Weighted clusters for the transverse-field Ising ferromagnet on a bond-depleted simple cubic lattice, J = (−0.8, −1, −1, −0.5), h = 2.5

Spins 1/2 with Pauli matrices X, Y, Z sit on an infinite simple cubic lattice with 1/3 of its bonds removed. Its 3D cell has four sites (A1, A2, B1, B2), and B2(0,0,−1) is B2 shifted by (0,0,−1) cells. Each cell's eight bonds form four symmetry classes:
class 1, J₁ = −0.8: A1–B1, A2–B2 (making dimers)
class 2, J₂ = −1: A1–B2(0,0,−1), A2–B1(0,1,0) (making dimers)
class 3, J₃ = −1: A1–B1(−1,0,0), A2–B2(1,0,0) (making dimers)
class 4, J₄ = −0.5: A1–A2, A1–A2(0,−1,−1) (making chains)
H = Σ J ZᵢZⱼ − h Σ Xᵢ counts each bond once, with h = 2.5. Bound the ground-state energy per site, e.

Bounds are rounded outwards (lower ones down, upper ones up). Unless stated otherwise, gaps and percentages come from the printed numbers.

Let z₁, z₂, z₃, z₄ be the means of ⟨ZZ⟩ over each class and x(A), x(B) those of ⟨X⟩ over each letter's sites. Then e = −0.4 z₁ − 0.5 z₂ − 0.5 z₃ − 0.25 z₄ − 1.25 x(A) − 1.25 x(B). A site's X term anticommutes with its half of its bonds, of norm 1.9 at an A site and 1.4 at a B site. Their squares add, so e ≥ −(1/2)√(2.5² + 1.9²) − (1/2)√(2.5² + 1.4²) ≥ −3.0027.

Any state bounds e from above. These repeat a unit along the given cell vectors, perhaps with commuting or disjoint gates on top, so that interval arithmetic can evaluate them on the infinite lattice.
optimized unit | repeated by | e ≤
four unentangled spins | (1,0,0) (0,1,0) (0,0,1) | −2.6035
four spins with 8 commuting gates exp(−iθSᶻSᶻ), one a bond, in local axes | (1,0,0) (0,1,0) (0,0,1) | −2.6527
one 16-site cluster | (1,1,0) (1,−1,0) (0,1,2) | −2.6390
one 16-site cluster joined by four 4-site gates | (1,1,0) (1,−1,0) (0,1,2) | −2.6530

For Anderson's cluster bound, spread one cell's total couplings, −1.6 for z₁, −2 for z₂, −2 for z₃, −1 for z₄, −5 for x(A) and −5 for x(B), over the matching terms in a cluster, to make an operator W. Averaged over its symmetry copies, ⟨W⟩ = 4e in the ground state, so e ≥ λ/4 for its lowest eigenvalue λ. The weights can be tuned, and other terms added with weights that cancel over equivalent places, since neither changes that average. These are five of 38 clusters tried with tuned weights, each the best trade-off of bound and simplicity in its size range, except IV, picked as a weaker contrast:
I, a class-2 bond with its six neighbours: A1, B2(0,0,−1), A2(0,0,−1), B1(−1,0,0), A2(−1,0,−1), B1, A2, A2(0,−1,−1)
II, a class-2 bond with its six neighbours and two further sites: A1, B2(0,0,−1), A2(0,0,−1), B1(−1,0,0), A2(−1,0,−1), B1, A2, A2(0,−1,−1), A1(−1,0,0), A2(0,−1,0)
III, a class-3 bond with its six neighbours and three further sites: A1, B1(−1,0,0), A1(−1,0,0), B1, B2(0,0,−1), A2(−1,−1,0), A2(0,−1,0), A2, A2(0,−1,−1), B2(0,−1,0), A1(1,0,0)
IV, an octagon with three of its 20 neighbours: A1, A2, B1(0,1,0), A1(1,1,0), A2(1,0,−1), A1(1,0,−1), B1(0,0,−1), A2(0,−1,−1), B2(1,0,−1), A1(0,1,0), A1(0,0,−1)
V, a class-3 bond with its six neighbours and four further sites: A1, B1(−1,0,0), A1(−1,0,0), B1, B2(0,0,−1), A2(−1,−1,0), A2(0,−1,0), A2, A2(0,−1,−1), B2(0,−1,0), A1(1,0,0), A2(0,0,−1)

The table has certified lower bounds on e, with the number of free weights in brackets. The gap is from a row's best bound to the best trial state's energy, relative to that energy's magnitude, 2.6530.
cluster | sites | bonds by class | equal weights | tuned weights | added pair terms | added three-site terms | gap | seconds
I | 8 | 2+1+2+2 | −2.8986 | −2.7163 (7) | −2.7157 (14) | none free | 2.4% | 0.4
II | 10 | 3+2+2+2 | −2.8255 | −2.7079 (11) | −2.6984 (40) | −2.6984 (82) | 1.7% | 7
III | 11 | 3+3+3+2 | −2.7957 | −2.7030 (14) | −2.6954 (50) | not run | 1.6% | 10
IV | 11 | 3+2+2+4 | −2.8210 | −2.7503 (7) | −2.7477 (20) | not run | 3.6% | 1
V | 12 | 4+3+3+2 | −2.7976 | −2.7002 (16) | −2.6921 (72) | not run | 1.5% | 25
On V, tuned weights close 67% of the gap from −2.7976 and added pair terms 5.6%. The 10 sites of II beat the 11 of IV by 0.0493.

Number the sites of II from 1 to 10. Each row's terms share its weight evenly.
for | terms | equal weight | mean in a ground state of that W | tuned weight
z₁ | 1–6 | −8/15 | 0.317 | −0.86
z₁ | 2–3 | −8/15 | 0.327 | −0.56
z₁ | 4–9 | −8/15 | 0.279 | −0.18
z₂ | 1–2 | −1 | 0.535 | −1.83
z₂ | 6–10 | −1 | 0.420 | −0.17
z₃ | 1–4 | −1 | 0.461 | −1.18
z₃ | 2–5 | −1 | 0.495 | −0.82
z₄ | 1–7, 1–8 | −1 | 0.421 | −1
x(A) | 1 | −5/7 | 0.617 | −3.93
x(A) | 3 | −5/7 | 0.930 | −0.21
x(A) | 5 | −5/7 | 0.836 | −0.33
x(A) | 7, 8 | −10/7 | 0.901 | −0.44
x(A) | 9 | −5/7 | 0.949 | −0.05
x(A) | 10 | −5/7 | 0.894 | −0.04
x(B) | 2 | −5/3 | 0.761 | −3.19
x(B) | 4 | −5/3 | 0.865 | −1.04
x(B) | 6 | −5/3 | 0.876 | −0.77
Equal weights let x(A) be 0.617 on site 1 but 0.949 on the equivalent site 9. Tuning gives these two terms the weights −3.9 and −0.050, and both means become 0.848 in a mixture of the tuned W's lowest states. With these rounded weights, interval Cholesky factorization proves W ≥ −10.8314, so e ≥ −2.7079.

That optimum still tells apart operators that the lattice makes equivalent. Added terms equalize the sets (a), (b) and (c) in turn, each the best of up to four tried, using five of the 29 further free weights.
set | added terms | mean just before its turn | weight
(a) | Z₁Z₉ | 0.242 | −0.35
(a) | Z₃Z₅ | 0.384 | 0.35
(b) | Y₁Y₆ | −0.124 | 0.47
(b) | Y₂Y₃ | −0.147 | −0.66
(b) | Y₄Y₉ | −0.112 | 0.19
(c) | Z₁Z₃ | 0.288 | 0.22
(c) | Z₁Z₁₀ | 0.225 | −0.24
(c) | Z₅Z₉ | 0.311 | 0.02
The 17 earlier weights are now −0.14, −1.67, 0.21, −1.97, −0.03, −0.99, −1.01, −1, −3.82, −0.38, −0.13, −0.51, −0.04, −0.12, −4.4, −0.51, −0.09. With this rounding, W ≥ −10.8023, so e ≥ −2.7006, a gain of 0.0073. With unrounded weights, the three steps bring 49%, 23% and 28% of the gain. The table's −2.6984 comes from a separate certificate, with all 40 free weights tuned to seven decimals.

The best lower bound is the table's entry for V with added pair terms, whose certificate isn't printed. So −2.6921 ≤ e ≤ −2.6530, which is 0.0495 to 0.0886 below the unentangled state's −2.6035. Quantum Monte Carlo on 1152 sites at temperature 1/10 gives an uncertified −2.6612 ± 0.0007, 79% of the way from the lower bound to the upper.
uncertified mean | optimum of cluster V | best trial state | difference × coefficient in e
z₁ | 0.3014 | 0.3370 | −0.0142
z₂ | 0.3342 | 0.3601 | −0.0130
z₃ | 0.3338 | 0.3609 | −0.0136
z₄ | 0.3064 | 0.2928 | 0.0034
x(A) | 0.8511 | 0.8126 | 0.0481
x(B) | 0.8776 | 0.8550 | 0.0283
The last column adds up to 0.0390, which differs from cluster V's gap of 0.0391 owing to rounding.

Retuning cluster III, without added terms, at other values of h gives these bounds, beside some of its uncertified means:
h | e ≥ | x(A) | x(B)
1 | −1.8065 | 0.28 | 0.36
1.5 | −2.0072 | 0.45 | 0.54
2 | −2.3055 | 0.68 | 0.74
3 | −3.1529 | 0.92 | 0.93
3.5 | −3.6239 | 0.95 | 0.96
4.5 | −4.5909 | 0.97 | 0.98
Used as a trial state at another h, the original ground state has energy e + (−0.5 x(A) − 0.5 x(B))(h − 2.5), which can't be below that row's bound. Since e ≤ −2.6530, h = 4.5 gives 0.5 x(A) + 0.5 x(B) ≤ (−4.5909 + 2.6530)/(−2) ≤ 0.969 and h = 2 gives 0.5 x(A) + 0.5 x(B) ≥ (−2.3055 + 2.6530)/0.5 ≥ 0.695.